The fourth electron miniband of a GaAs/AlGaAs superlattice with eight layers in 40 nm

At zero in-plane momentum, an electron's envelope u(z) has H = −(d/dz) p (d/dz) + V, with p = (38.1/m) meV nm² for a relative mass m. These model layers repeat without end:

layer | material | d (nm) | V (meV) | m
1 | Al0.3Ga0.7As | 2.5 | 250 | 0.092
2 | GaAs | 8 | 0 | 0.067
3 | Al0.2Ga0.8As | 2 | 165 | 0.084
4 | GaAs | 10 | 0 | 0.067
5 | Al0.3Ga0.7As | 3 | 250 | 0.092
6 | Al0.1Ga0.9As | 6 | 85 | 0.075
7 | Al0.3Ga0.7As | 1.5 | 250 | 0.092
8 | GaAs | 7 | 0 | 0.067

Enclose miniband 4 for all Bloch vectors, in meV.

All bounds are rounded outwards (lower ones down, upper ones up). Widths, gaps and percentages come from the printed bounds.

A free (Neumann) cut lets u jump, so it can only lower the levels. A hard (Dirichlet) one forces u = 0, and can only raise them. Neither leaves any dependence on the Bloch vector. Cutting all eight interfaces leaves boxes with levels V + p(jπ/d)², from j = 0 if free and j = 1 if hard. Here p ≈ 414.13, 568.66, 453.6, 568.66, 414.13, 508.0, 414.13, 568.66 and pπ²/d² ≈ 654.0, 87.69, 1119, 56.12, 454.1, 139.3, 1817, 114.5. Rounded outwards, the free levels start 0, 0, 0, 56, 85 and the hard ones 57, 88, 115, 225, 225.

Cutting through the middles of layers 1, 3, 5 and 7 leaves four wells.

between layers | lowest free levels ≥ | lowest hard levels ≤
1 and 3 | 29.00, 125.25 | 51.61, 208.13
3 and 5 | 22.55, 95.06, 221.09 | 35.56, 142.92, 323.35
5 and 7 | 117.77 | 158.15
7 and 1 | 36.37, 158.06 | 65.87, 266.29

Sorted, these put miniband 4 in [95.06, 142.92] and miniband 5 above 117.77, which doesn't separate them.

Each level is certified by a count. A layer's solution with end values u and w gives ⟨H − E⟩ = a(u² + w²) − 2buw, where q = √(|E − V|/p), a = pq cot qd and b = pq/sin qd (hyperbolic if E < V). Adding these forms gives an exact Schur complement, a cyclic matrix in which neighbouring interfaces couple by −b (the last by +b if u is antiperiodic). So the levels below E number Σ ⌊qd/π⌋, over layers with E > V, plus that matrix's negative pivots (Wittrick–Williams).

By Floquet theory the bottom of miniband 4 is the fourth antiperiodic level. At E = 109.23, with p and q unrounded in the later columns:

layer | E − V | q | qd | a | b
1 | −140.77 | 0.5830 | 1.458 | 269.1195 | 118.8619
2 | 109.23 | 0.4383 | 3.506 | 653.0015 | −698.9459
3 | −55.77 | 0.3507 | 0.701 | 262.8011 | 209.2097
4 | 109.23 | 0.4383 | 4.383 | 85.2684 | −263.4105
5 | −140.77 | 0.5830 | 1.749 | 256.5131 | 86.6130
6 | 24.23 | 0.2184 | 1.310 | 29.5637 | 114.8166
7 | −140.77 | 0.5830 | 0.875 | 343.1260 | 243.7998
8 | 109.23 | 0.4383 | 3.068 | −3376.7461 | 3385.9309

From the interface before layer 1, the diagonal is −3107.6266, 922.1210, 915.8026, 348.0695, 341.7815, 286.0768, 372.6897, −3033.6201 and the corner entry 3385.9309. These rounded entries have pivots −3108, 927, 389, 235, 47.1, 127, 269, 0.24, of the same signs as the exact ones, so the count is 2 + 1 = 3 and the bottom is above 109.23.

The top of miniband 4 is the fourth periodic level. At E = 110.15:

layer | E − V | q | qd | a | b
1 | −139.85 | 0.5811 | 1.453 | 268.518 | 119.105
2 | 110.15 | 0.4401 | 3.521 | 627.818 | −675.865
3 | −54.85 | 0.3477 | 0.695 | 262.225 | 209.484
4 | 110.15 | 0.4401 | 4.401 | 80.509 | −262.905
5 | −139.85 | 0.5811 | 1.743 | 255.852 | 86.856
6 | 25.15 | 0.2225 | 1.335 | 27.155 | 116.248
7 | −139.85 | 0.5811 | 0.872 | 342.708 | 243.993
8 | 110.15 | 0.4401 | 3.081 | −4112.606 | 4120.214

From the interface before layer 1, the diagonal is −3844.088, 896.336, 890.043, 342.734, 336.361, 283.007, 369.863, −3769.898 and the corner entry −4120.214. These rounded entries have pivots −3844, 900, 383, 228, 33.2, 55.9, 128, −22.9, of the same signs as the exact ones, so the count is 2 + 2 = 4 and the top is below 110.15.

Bisecting on the same count gives the levels for each choice of cut:

cut at | bottom ≥ | top ≤ | excess over the last row's width | time
every interface | 56 | 225 | 1.8×10⁴% | –
every barrier | 95.06 | 142.92 | 5148% | 0.6 s
middle of layer 1 only | 107.78 | 111.49 | 307% | 0.1 s on average
middle of layer 2 only | 52.4 | 132.6 | 8694% | –
middle of layer 3 only | 99.5 | 127.2 | 2937% | –
middle of layer 4 only | 51.0 | 116.2 | 7049% | –
middle of layer 5 only | 105.88 | 115.75 | 982% | –
middle of layer 6 only | 108.87 | 110.55 | 84% | –
middle of layer 7 only | 109.03 | 110.15 | 23% | –
middle of layer 8 only | 52.5 | 128.9 | 8277% | –
no cut | 109.230 | 110.142 | – | 0.1 s

The free cut in layer 3 loses about 9.7 at the bottom. Adding γu² just after it and subtracting γu² just before it changes nothing in the uncut crystal, but makes the bound 105.347 at γ = 62, 109.107 at γ = 120 and 81.158 at γ = 250 meV nm. These γ are chosen from the uncut crystal's edge state, as about half, once and twice its p(du/dz)/u ≈ 125 there.

With no cut, the bottom is also at most 109.231 and the top at least 110.141, so the width lies in [0.910, 0.912]. Miniband 3 ends in [50.472, 50.473], so the gap below lies in [58.757, 58.759]. Miniband 5 starts in [132.599, 132.600], so the gap above lies in [22.457, 22.459].